A nuclear rotor with two frozen quasiparticles at spin 17: bounds from sums of squares

A rigid core with rotational constants a_k = 6, 1, 2 carries a fixed angular momentum j = (9/2, 0, 11/2). Its energy is Σ a_k (S_k − j_k)², less the constant 182. On the 35 states of S = 17, with [S_x, S_y] = iS_z,
H = 6 S_x² + S_y² + 2 S_z² − 54 S_x − 22 S_z.
Bound the lowest eigenvalue E.

Bounds are rounded outwards (lower ones down, upper ones up). Gaps and percentages come from the printed numbers, unless stated otherwise.

A coherent state along the unit vector n has ⟨S_x²⟩ = 280.5 n_x² + 8.5, so ⟨H⟩ = 1683 n_x² + 280.5 n_y² + 561 n_z² − 918 n_x − 374 n_z + 76.5. At n = (0.33, √0.4422, 0.67), E ≤ 82.2. At the unrounded minimum the curvatures of ⟨H⟩/S are 16.35 and 149.3, so harmonic fluctuations would lower its 82.12 by (√149.3 − √16.35)²/4, to 65.41 (uncertified). With m the projection on the unrounded best n, the states m = 16 and 15 lie 82.8 and 163 above m = 17, and |⟨17|H|15⟩| ≈ 47.7. Mixing m ≥ 15 gives E ≤ 69.05, m ≥ 13 gives E ≤ 65.71, m ≥ 9 gives E ≤ 63.60 and m ≥ 1 gives E ≤ 61.99.

Berezin–Lieb. H is an integral over coherent-state projectors, which resolve the identity, of a function found by S_x → 18 n_x and S_x² → 18·18.5 n_x² − 9. So E is at least that function's minimum on the sphere. The function is 1998 n_x² + 333 n_y² + 666 n_z² − 972 n_x − 396 n_z − 81. Adding −333 (n² − 1) and completing squares, E ≥ −81 + 333 − 486²/1665 − 198²/333 ≥ −7.6.

Real squares. Adding −1 times the Casimir S_x² + S_y² + S_z² = 306 gives H − 306 = 5 S_x² + S_z² − 54 S_x − 22 S_z. Completing each square, E ≥ 306 − 27²/5 − 11² ≥ 39.2. Equality would need the sharp values S_x = 5.4 and S_z = 11, against ΔS_x ΔS_y ≥ |⟨S_z⟩|/2 = 5.5.

Complex squares are positive too, and bring in the commutators:
A = 5.01 S_x + 0.2 iS_y − 27, A†A = 25.1001 S_x² + 0.04 S_y² − 270.54 S_x − 1.002 S_z + 729,
B = 1.01 S_z − 10.9, B†B = 1.0201 S_z² − 22.018 S_z + 118.81.
With −0.99 times the Casimir,
H − 302.94 = 5.01 S_x² + 0.01 S_y² + 1.01 S_z² − 54 S_x − 22 S_z = A†A/5.01 + B†B/1.01 + r S_y² − 27²/5.01 − 10.9²/1.01,
where r = 0.01 − 0.2²/5.01 ≈ 0.0020 > 0. So E ≥ 302.94 − 27²/5.01 − 10.9²/1.01 ≥ 39.79.

Diagonalization gives E ≤ 59.2061, which is about 22.9 below the best coherent state's 82.12. Gaps are shares of that 22.9. The ground state's unrounded moments give ⟨A†A/5.01⟩ ≈ 4.1, ⟨B†B/1.01⟩ ≈ 15 and ⟨r S_y²⟩ ≈ 0.19. The harmonic estimate is too high by 27%. The best sums of squares of polynomials of degree d in the spin give these bounds, beside the (uncertified) moments of their dual solutions. Each row has its own certificate, which isn't printed, so d = 1 can beat the rounded squares above.
d | operators | E ≥ | gap | ⟨S_x²⟩ | ⟨S_y²⟩ | ⟨S_z²⟩ | ⟨S_x⟩ | ⟨S_z⟩ | time
1 | 4 | 40.1941 | 83% | 29.26 | 159.01 | 117.73 | 5.39 | 10.85 | 20 ms
2 | 9 | 58.5679 | 2.8% | 31.78 | 102.47 | 171.75 | 5.53 | 12.70 | 50 ms
3 | 16 | 59.1932 | 0.056% | 31.91 | 96.97 | 177.12 | 5.55 | 12.91 | 0.2 s
4 | 25 | 59.2059 | 0.00087% | 31.91 | 96.69 | 177.40 | 5.55 | 12.92 | 0.4 s
exact | – | 59.2060 | – | 31.91 | 96.69 | 177.40 | 5.55 | 12.92 | –

For other spins, with the linear terms multiplied by S/17, the energy, that scale and each method's gap are below. The row S = 17 uses the figures above, and the others unrounded ones.
S | E ≤ | scale | Berezin–Lieb | real squares | d = 1 | d = 2
4 | 9.2 | 5.94 | 297% | 67% | 56% | 0.15%
17/2 | 22.5 | 12.9 | 260% | 65% | 58% | 0.45%
17 | 59.3 | 22.9 | 292% | 87% | 83% | 2.8%
34 | 171.6 | 37.3 | 372% | 131% | 128% | 9.4%
68 | 526.2 | 69.4 | 402% | 148% | 147% | 7.2%